Lowest level of a polyomino of 13 squares with free, hard and attractive walls

· A B C · ·
· D E F G ·
H I J K L M

In the union of these 13 unit squares, a particle has the energy ∫|∇ψ|² + ∮αψ², so that ∂ψ/∂n + αψ = 0 on the boundary. Here α = −2 along the right of C; α = ∞ (hard, ψ = 0) along the top of H, the right of M and the top of M; and α = 0 (free, or Neumann) on every other wall. Bound the lowest eigenvalue λ, in the continuum, and decide its sign. Also bound s = ∫ψ² over the wall with α = −2, for the normalized ground state.

Bounds are rounded outwards (lower ones down, upper ones up). Gaps and the bounds on s come from the printed numbers.

Along a straight run of squares, the energy per unit probability is at least the lowest level of an interval with the same length and end coefficients.

direction | runs | length | α at the ends | level ≥
along x | ABC | 3 | −2, 0 | −4.001
along x | DEFG | 4 | 0, 0 | 0
along x | HIJKLM | 6 | 0, ∞ | 0.068
along y | ADI, BEJ, CFK | 3 | 0, 0 | 0
along y | GL | 2 | 0, 0 | 0
along y | H, M | 1 | 0, ∞ | 2.467

No square's two runs are cheaper than A's, so slicing gives λ ≥ −4.001.

From above, try a piecewise bilinear ψ with these corner values:

 ·  0  1  2 18  ·  ·
 ·  0  0  2  5  1  ·
 0  0  0  1  1  0  0
 0  0  0  0  0  0  0

Summed over A to M, ∫|∇ψ|² = (4 + 16 + 964 + 0 + 16 + 60 + 84 + 0 + 0 + 4 + 6 + 4 + 0)/6 = 193 and ∫ψ² = (4 + 64 + 2080 + 0 + 28 + 210 + 150 + 0 + 0 + 4 + 12 + 4 + 0)/36 = 71. The integral of ψ² is 439/3 where α = −2. So λ ≤ −299/213 ≤ −1.403.

Hersch's method gives each shared edge its own number p, and adds p∫ψ² over that edge to the energy on one side and −p∫ψ² on the other, which changes nothing in total. Each square then separates into intervals with these Robin coefficients at their ends (α at walls), and λ is at least the lowest square's level. The table gives each interval's two coefficients and its ground state, with rounded constants and coordinates measured within the square, and adds up the exact levels, each rounded down.

square | x ends: ground state | y ends: ground state | level ≥
A | (0, −1.6): cosh(1.71x) | (0.4, 0): cos(0.593(1−y)) | −2.920 + 0.351 = −2.569
B | (1.6, −1.7): cosh(1.70x + 1.7) | (0.4, 0): cos(0.593(1−y)) | −2.903 + 0.351 = −2.552
C | (1.7, −2): cosh(2.01x + 1.2) | (2.3, 0): cos(1.12(1−y)) | −4.024 + 1.250 = −2.774
D | (0, −1.5): cosh(1.62x) | (0.7, −0.4): sin(0.135y + 0.19) | −2.631 + 0.018 = −2.613
E | (1.5, −1.7): cosh(1.71x + 1.4) | (1.8, −0.4): sin(0.677y + 0.36) | −2.915 + 0.458 = −2.457
F | (1.7, 1.9): cos(1.65x − 0.80) | (1.5, −2.3): cosh(2.31y + 0.77) | 2.734 − 5.335 = −2.601
G | (−1.9, 0): cosh(1.97(1−x)) | (1.9, 0): cos(1.06(1−y)) | −3.900 + 1.126 = −2.774
H | (0, −2.2): cosh(2.25x) | (0, ∞): cos(πy/2) | −5.061 + 2.467 = −2.594
I | (2.2, −1.4): sinh(1.36x + 0.72) | (0, −0.7): cosh(0.948y) | −1.841 − 0.898 = −2.739
J | (1.4, −0.1): sin(0.892x + 0.57) | (0, −1.8): cosh(1.88y) | 0.795 − 3.554 = −2.759
K | (0.1, 0): cos(0.311(1−x)) | (0, −1.5): cosh(1.62y) | 0.096 − 2.631 = −2.535
L | (0, 2.3): cos(1.12x) | (0, −1.9): cosh(1.97y) | 1.250 − 3.900 = −2.650
M | (−2.3, ∞): sinh(2.25(1−x)) | (0, ∞): cos(πy/2) | −5.060 + 2.467 = −2.593

Hence λ ≥ −2.774, set by C and G. Subdividing tightens this. Each row below uses the optimal p on its grid for the lower bound, and Rayleigh–Ritz with piecewise biquadratic functions for the upper one. The best trial state's kinetic energy is 4.63. Graded parts grow as 1:3:5:… from both ends.

parts per side | numbers p | functions | lower | upper | gap/kinetic energy | time
1 | 17 | 63 | −2.756 | −2.428 | 7.1% | 9 ms
2 equal | 86 | 231 | −2.672 | −2.532 | 3.0% | 30 ms
4 graded | 380 | 879 | −2.601 | −2.563 | 0.82% | 50 ms
8 graded | 1592 | 3423 | −2.5796 | −2.5698 | 0.21% | 0.3 s
16 graded | 6512 | 13503 | −2.5733 | −2.5707 | 0.056% | 0.8 s

The attraction pulls λ below zero, which the bilinear trial state is the first to prove.

If α = −2 is changed to β, the old ground state shows that the new level is at most −2.5707 + (β + 2)s.

β | lower | upper | hence
−3 | −7.2920 | −7.2860 | s ≤ 4.73
−2.2 | −3.3417 | −3.3368 | s ≤ 3.86
−1.8 | −1.9016 | −1.8974 | s ≥ 3.34
−1 | −0.2359 | −0.2316 | s ≥ 2.33

The best biquadratic trial state has s = 3.60.